Weighted clusters for a compass–Γ-type model on the rhombohedral lattice, K = (1, 1), Γ = 0.2

Spins 1/2 with Pauli matrices σ = (X, Y, Z) sit on the infinite rhombohedral lattice (triangular layers in ABC stacking). Its 3D cell has three sites (A1 to A3), and A1(1,−1,0) is A1 shifted by (1,−1,0) cells. Each cell's 18 bonds form two symmetry classes:
class 1, K₁ = 1: x-bonds A1–A1(1,−1,0), A2–A2(1,0,0), A3–A3(0,1,0); y-bonds A1–A1(1,0,0), A2–A2(0,1,0), A3–A3(1,−1,0); z-bonds A1–A1(0,1,0), A2–A2(1,−1,0), A3–A3(1,0,0) (in a layer, making sheets)
class 2, K₂ = 1: x-bonds A1–A2(−1,0,0), A1–A3(−1,1,0), A2–A3(0,1,−1); y-bonds A1–A2(−1,1,0), A1–A3(0,1,0), A2–A3(1,0,−1); z-bonds A1–A2, A1–A3, A2–A3(0,0,−1) (between layers, making a connected net)
H = Σ K σᵞᵢσᵞⱼ + Γ Σ (σᵅᵢσᵝⱼ + σᵝᵢσᵅⱼ) counts each bond once, with Γ = 0.2. Here γ is the bond's own axis, and α and β are the other two. Bound the ground-state energy per site, e.

Bounds are rounded outwards (lower ones down, upper ones up). Unless stated otherwise, gaps and percentages come from the printed numbers.

Let k₁, k₂ be the means of ⟨σᵞσᵞ⟩ over each class and g₁, g₂ those of ⟨σᵅσᵝ + σᵝσᵅ⟩ over each class. Then e = 3k₁ + 3k₂ + 0.6 g₁ + 0.6 g₂. A symmetry that permutes the bonds' axes permutes X, Y and Z with them, by a rotation that includes time reversal if the permutation is odd. One bond is diagonal in Bell states, with levels −1, −1, 0.6, 1.4. Term by term, e ≥ −6 × 1 = −6.0000.

Any state bounds e from above. These repeat a unit along the given cell vectors, perhaps with commuting or disjoint gates on top, so that interval arithmetic can evaluate them on the infinite lattice.
optimized unit | repeated by | e ≤
six unentangled spins | (1,0,0) (1,−2,0) (0,1,−1) | −2.0315
six spins with 36 commuting gates exp(−iθSᶻSᶻ), one a bond, in local axes | (1,0,0) (1,−2,0) (0,1,−1) | −2.1507
one 16-site and one 8-site cluster | (2,1,0) (2,−3,0) (1,0,1) | −2.0998
one 12-site cluster joined by three 4-site gates | (2,0,0) (1,−2,0) (0,1,1) | −2.1367

For Anderson's cluster bound, spread one cell's total couplings, 9 for k₁, 9 for k₂, 1.8 for g₁ and 1.8 for g₂, over the matching terms in a cluster, to make an operator W. Averaged over its symmetry copies, ⟨W⟩ = 3e in the ground state, so e ≥ λ/3 for its lowest eigenvalue λ. The weights can be tuned, and other terms added with weights that cancel over equivalent places, since neither changes that average. These are five of 38 clusters tried with tuned weights, each the best trade-off of bound and simplicity in its size range, except IV, picked as a weaker contrast:
I, a triangle with two of its 22 neighbours: A1, A1(0,−1,0), A2(−1,0,0), A1(−1,0,0), A2
II, a triangle with four of its 22 neighbours: A1, A1(0,−1,0), A2(−1,0,0), A1(−1,0,0), A1(1,−1,0), A2, A2(−1,1,0)
III, a triangle with five of its 22 neighbours: A1, A1(0,−1,0), A2(−1,0,0), A1(1,−1,0), A2(0,−1,0), A2, A2(−1,−1,0), A2(−1,1,0)
IV, A1 with three of its twelve neighbours and four further sites: A1, A2, A2(−1,0,0), A2(−1,1,0), A3(0,0,−1), A3(0,1,−1), A3(−1,1,−1), A1(0,0,−1)
V, a triangle with seven of its 22 neighbours: A1, A1(0,−1,0), A2(−1,0,0), A1(1,−1,0), A2(0,−1,0), A2, A1(−1,0,0), A2(−1,−1,0), A2(−1,1,0), A3

The table has certified lower bounds on e, with the number of free weights in brackets. The gap is from a row's best bound to the best trial state's energy, relative to that energy's magnitude, 2.1507.
cluster | sites | bonds by class | equal weights | tuned weights | added pair terms | added four-site terms | gap | seconds
I | 5 | 4+4 | −3.2713 | −3.2191 (12) | −2.9388 (60) | −2.8641 (114) | 33% | 0.9
II | 7 | 8+6 | −3.1758 | −2.9358 (24) | −2.6571 (147) | not run | 24% | 8
III | 8 | 10+8 | −3.0117 | −2.8305 (32) | −2.6397 (205) | not run | 23% | 18
IV | 8 | 6+12 | −3.0513 | −2.9285 (8) | −2.6450 (49) | not run | 23% | 3
V | 10 | 12+12 | −2.8535 | −2.7132 (44) | not run | not run | 26% | 6
On III, tuned weights close 21% of the gap from −3.0117 and added pair terms 22%.

Number the sites of IV from 1 to 8. Each row's terms share its weight evenly.
for | terms | equal weight | mean in a ground state of that W | tuned weight
k₁ | 2–3, 2–4, 3–4 | 4.5 | −0.536 | 3.08
k₁ | 5–6, 5–7, 6–7 | 4.5 | −0.509 | 5.92
k₂ | 1–2, 1–3, 1–4 | 2.25 | −0.524 | 1.24
k₂ | 2–5, 3–7, 4–6 | 2.25 | −0.342 | 2.71
k₂ | 2–6, 3–5, 4–7 | 2.25 | −0.436 | 2.37
k₂ | 5–8, 6–8, 7–8 | 2.25 | −0.425 | 2.68
g₁ | 2–3, 2–4, 3–4 | 0.9 | −0.324 | 0.34
g₁ | 5–6, 5–7, 6–7 | 0.9 | −0.134 | 1.46
g₂ | 1–2, 1–3, 1–4 | 0.45 | 0.199 | 0.65
g₂ | 2–5, 3–7, 4–6 | 0.45 | −0.325 | −0.36
g₂ | 2–6, 3–5, 4–7 | 0.45 | −0.227 | 0.79
g₂ | 5–8, 6–8, 7–8 | 0.45 | 0.018 | 0.72
Equal weights let k₂ be −0.524 on 1–2 but −0.342 on the equivalent 2–5. Tuning gives these two terms the weights 0.41 and 0.90, and both means become −0.436 in a mixture of the tuned W's lowest states. With these rounded weights, interval Cholesky factorization proves W ≥ −8.7862, so e ≥ −2.9288. The table's −2.9285 comes from a separate certificate, with the weights tuned to seven decimals.

That optimum still tells apart operators that the lattice makes equivalent. Added terms equalize the sets (a), (b) and (c) in turn, each the best of up to four tried, using five of the 41 further free weights.
set | added terms | mean just before its turn | weight
(a) | X₁X₂, Y₁Y₃, Z₁Z₄ | 0.311 | 0.63
(a) | X₂X₅, Y₃Y₇, Z₄Z₆ | 0.432 | 1.74
(a) | X₄X₇, Y₂Y₆, Z₃Z₅ | −0.177 | −1.22
(a) | X₅X₈, Y₇Y₈, Z₆Z₈ | −0.154 | −1.15
(b) | X₁X₆, Y₁Y₅, Z₁Z₇ | 0.035 | 0.61
(b) | X₄X₈, Y₂Y₈, Z₃Z₈ | −0.147 | −0.61
(c) | X₁X₅, Y₁Y₇, Z₁Z₆ | −0.008 | 0.39
(c) | X₂X₈, Y₃Y₈, Z₄Z₈ | −0.165 | −0.39
The twelve earlier weights are now 2.32, 6.68, 0.95, 2.42, 3.37, 2.26, 0.37, 1.43, 0.4, −0.03, 0.81, 0.62. With this rounding, W ≥ −8.0837, so e ≥ −2.6946, a gain of 0.2342. With unrounded weights, the three steps bring 91.3%, 4.3% and 4.4% of the gain. The table's −2.6450 comes from a separate certificate, with all 49 free weights tuned to seven decimals.

The best lower bound is the table's entry for III with added pair terms, whose certificate isn't printed. So −2.6397 ≤ e ≤ −2.1507, which is 0.1192 to 0.6082 below the unentangled state's −2.0315.
uncertified mean | optimum of cluster III | best trial state | difference × coefficient in e
k₁ | −0.4054 | −0.3302 | 0.2256
k₂ | −0.4397 | −0.2858 | 0.4617
g₁ | −0.1033 | −0.2488 | −0.0873
g₂ | −0.0704 | −0.2558 | −0.1112
The last column adds up to 0.4888, which differs from cluster III's gap of 0.4890 owing to rounding.

Retuning cluster III, without added terms, at other values of Γ gives these bounds, beside its uncertified means:
Γ | e ≥ | k₁ | k₂ | g₁ | g₂
−0.4 | −2.9961 | −0.41 | −0.45 | 0.14 | 0.20
−0.2 | −2.8338 | −0.43 | −0.48 | 0.09 | 0.11
0 | −2.7762 | −0.45 | −0.48 | 0.0001 | 0.00
0.4 | −2.9957 | −0.41 | −0.45 | −0.15 | −0.21
0.6 | −3.2588 | −0.39 | −0.40 | −0.18 | −0.33
1 | −3.9941 | −0.36 | −0.24 | −0.21 | −0.52
Used as a trial state at another Γ, the original ground state has energy e + (3g₁ + 3g₂)(Γ − 0.2), which can't be below that row's bound. Since e ≤ −2.1507, Γ = 1 gives 3g₁ + 3g₂ ≥ (−3.9941 + 2.1507)/0.8 ≥ −2.305 and Γ = −0.4 gives 3g₁ + 3g₂ ≤ (−2.9961 + 2.1507)/(−0.6) ≤ 1.409.